Temple's bound for Li₂H₄⁹⁺ as a piece of the face-centred cubic lattice

Nuclei 1–6, of charges 1, 3, 1, 1, 3, 1, are fixed at (0,0,0), (0,1,1), (0,2,0), (1,0,1), (1,2,1) and (2,1,1), in units of 1.5/√2. An electron in ℝ³, at distances r₁, …, r₆ from them, has H = −½Δ − 1/r₁ − 3/r₂ − 1/r₃ − 1/r₄ − 3/r₅ − 1/r₆ in atomic units. We enclose its ground energy E from a trial function's mean ⟨H⟩ and variance σ².

Bounds are rounded outwards (lower ones down, upper ones up), and gaps come from the printed numbers. Each basis's ⟨H⟩ and Eckart's numerator are rounded up, and ρ and Eckart's denominator down.

The point group is C₁, and no two sites are equivalent. The distances, which the sums use unrounded, are
site | to 1 | to 2 | to 3 | to 4 | to 5 | to 6 | others' charge/distance, summed | ⟨H⟩ in its 1s orbital
1 | 0 | 1.5 | 2.12 | 1.5 | 2.60 | 2.60 | 4.68 | −4.79
2 | 1.5 | 0 | 1.5 | 1.5 | 1.5 | 2.12 | 4.47 | −8.97
3 | 2.12 | 1.5 | 0 | 2.60 | 1.5 | 2.60 | 5.24 | −5.21
4 | 1.5 | 1.5 | 2.60 | 0 | 2.12 | 1.5 | 5.13 | −5.15
5 | 2.60 | 1.5 | 1.5 | 2.12 | 0 | 1.5 | 4.19 | −8.69
6 | 2.60 | 2.12 | 2.60 | 1.5 | 1.5 | 0 | 4.85 | −4.94

If ρ is at most the next level, then ⟨(H−E)(H−ρ)⟩ ≥ 0, so E ≥ ⟨H⟩ − σ²/(ρ − ⟨H⟩) once ⟨H⟩ < ρ. Birman–Schwinger with N Sturmian shells on each of the 6 sites and a bounded tail certifies these floors under the first three levels:
N | lowest | second | third | time
2 | −14.3 | −14.2 | −8.27 | 60 ms
4 | −10.3 | −9.87 | −6.22 | 0.1 s
6 | −9.52 | −8.94 | −5.89 | 0.5 s
8 | −9.349 | −8.695 | −5.841 | 2.9 s
So take ρ = −8.7.

As a first trial function u, add up
2e^(−0.8r₂²) + 10e^(−6r₂²);
e^(−0.8r₅²) + 6e^(−6r₅²).
With T = −½Δ and V = T − H, normalized u has ⟨T⟩ = 3.888, ⟨V⟩ = 12.693, ‖Tu‖² = 47.0, 2⟨Tu,Vu⟩ = 157.4 and ⟨V²⟩ = 214.7. So ⟨H⟩ is in [−8.805, −8.804] and σ² = ‖Hu‖² − ⟨H⟩² ≈ 47.0 − 157.4 + 214.7 − 77.5, from unrounded integrals, is at most 26.8, which gives E ≥ −8.805 − 26.8/0.104 ≥ −267.

Now give each site Gaussians with exponents 0.15×2.5ʲ, j = 0–31 for s, 1–10 for p, 1–6 for d and 2–4 for f; the interval integrals take 40 s. Temple uses the Ritz vector, and Lehmann's bound is Temple's maximized over the basis, which grows in j or in angular momentum, whichever gives the smaller σ². The split is the percentage of σ² within 0.05 of a site, from 0.05 to 0.5, and beyond 0.5 (uncertified).
basis | size | ⟨H⟩ | σ² ≤ | split | Temple | Lehmann | its gap/(−E)
s, j≤3 | 24 | −8.596 | 17.4 | 39/52/9 | none | none | –
s, j≤6 | 42 | −9.113 | 15.9 | 86/12/2 | −47.62 | −42.60 | 363%
s, j≤10 | 66 | −9.131 | 3.68 | 87/4/9 | −17.67 | −17.10 | 86%
s, j≤15 | 96 | −9.131 | 0.795 | 44/14/42 | −10.98 | −10.90 | 19%
sp, j≤15 | 276 | −9.212 | 0.371 | 87/3/10 | −9.94 | −9.91 | 7.6%
sp, j≤20 | 306 | −9.212 | 0.0816 | 43/13/44 | −9.38 | −9.36 | 1.6%
spd, j≤20 | 486 | −9.2156 | 0.0383 | 88/3/9 | −9.290 | −9.286 | 0.76%
spd, j≤25 | 516 | −9.2156 | 0.00839 | 44/15/41 | −9.232 | −9.230 | 0.16%
spdf, j≤25 | 642 | −9.21579 | 0.00410 | 83/5/12 | −9.2238 | −9.2233 | 0.081%
spdf, j≤31 | 678 | −9.21579 | 0.00101 | 31/21/48 | −9.2178 | −9.2173 | 0.016%
In the last row Temple's bound is 0.00101/0.516 ≈ 0.0020 under ⟨H⟩, and beats the Sturmian floor −9.349.

Raising the top exponent from 1431 to 139698 divides σ² by 4.6 and lifts Temple's bound by 6.7, while the unrounded ⟨H⟩ moves by 8×10⁻⁵. A missing cusp costs variance in proportion to (charge × ψ)² at the site. The best ψ has |ψ| = 0.037 at {1}, |ψ| = 2.3 at {2}, |ψ| = 0.079 at {3}, |ψ| = 0.051 at {4}, |ψ| = 1.5 at {5} and |ψ| = 0.034 at {6}, which, counting every site, predicts shares of <1%, 70%, <1%, <1%, 30% and <1%; within 0.05 of the sites, the row spd, j≤20 has <1%, 70%, <1%, <1%, 29% and <1%.

Leaving out some of the 678 functions moves the two unrounded bounds as follows:
left out | ⟨H⟩ rises by | Lehmann falls by
j>10 | 8.2×10⁻⁵ | 5.4
exponents up to 0.375 | 1.3×10⁻⁵ | 0.00029
p | 0.015 | 0.32
d | 0.0023 | 0.052
f | 0.00016 | 0.0060
those on {1} | 6.5×10⁻⁵ | 0.0031
those on {2} | 0.33 | 1.3
those on {3} | 0.00028 | 0.013
those on {4} | 0.00011 | 0.0054
those on {5} | 0.12 | 0.16
those on {6} | 6.6×10⁻⁵ | 0.0026

The second level's floor from N = 4, −9.87, is under E itself and can't serve as ρ. With ρ = −8.94 from N = 6, Temple's last gap would be 0.0037 in place of 0.0020. Lehmann's method with two levels under ρ = −5.85 gives E ≥ −9.2161. Its floor for the second level, with the second Ritz value, puts that level in [−8.49383, −8.49363], which is [0.72196, 0.72247] above E. By Eckart's inequality, at most (⟨H⟩ − E)/(ρ − E) ≤ 0.00031/0.516 ≤ 0.00061 of the last Ritz vector's squared norm lies outside the true state. Altogether −9.2161 ≤ E ≤ −9.21579.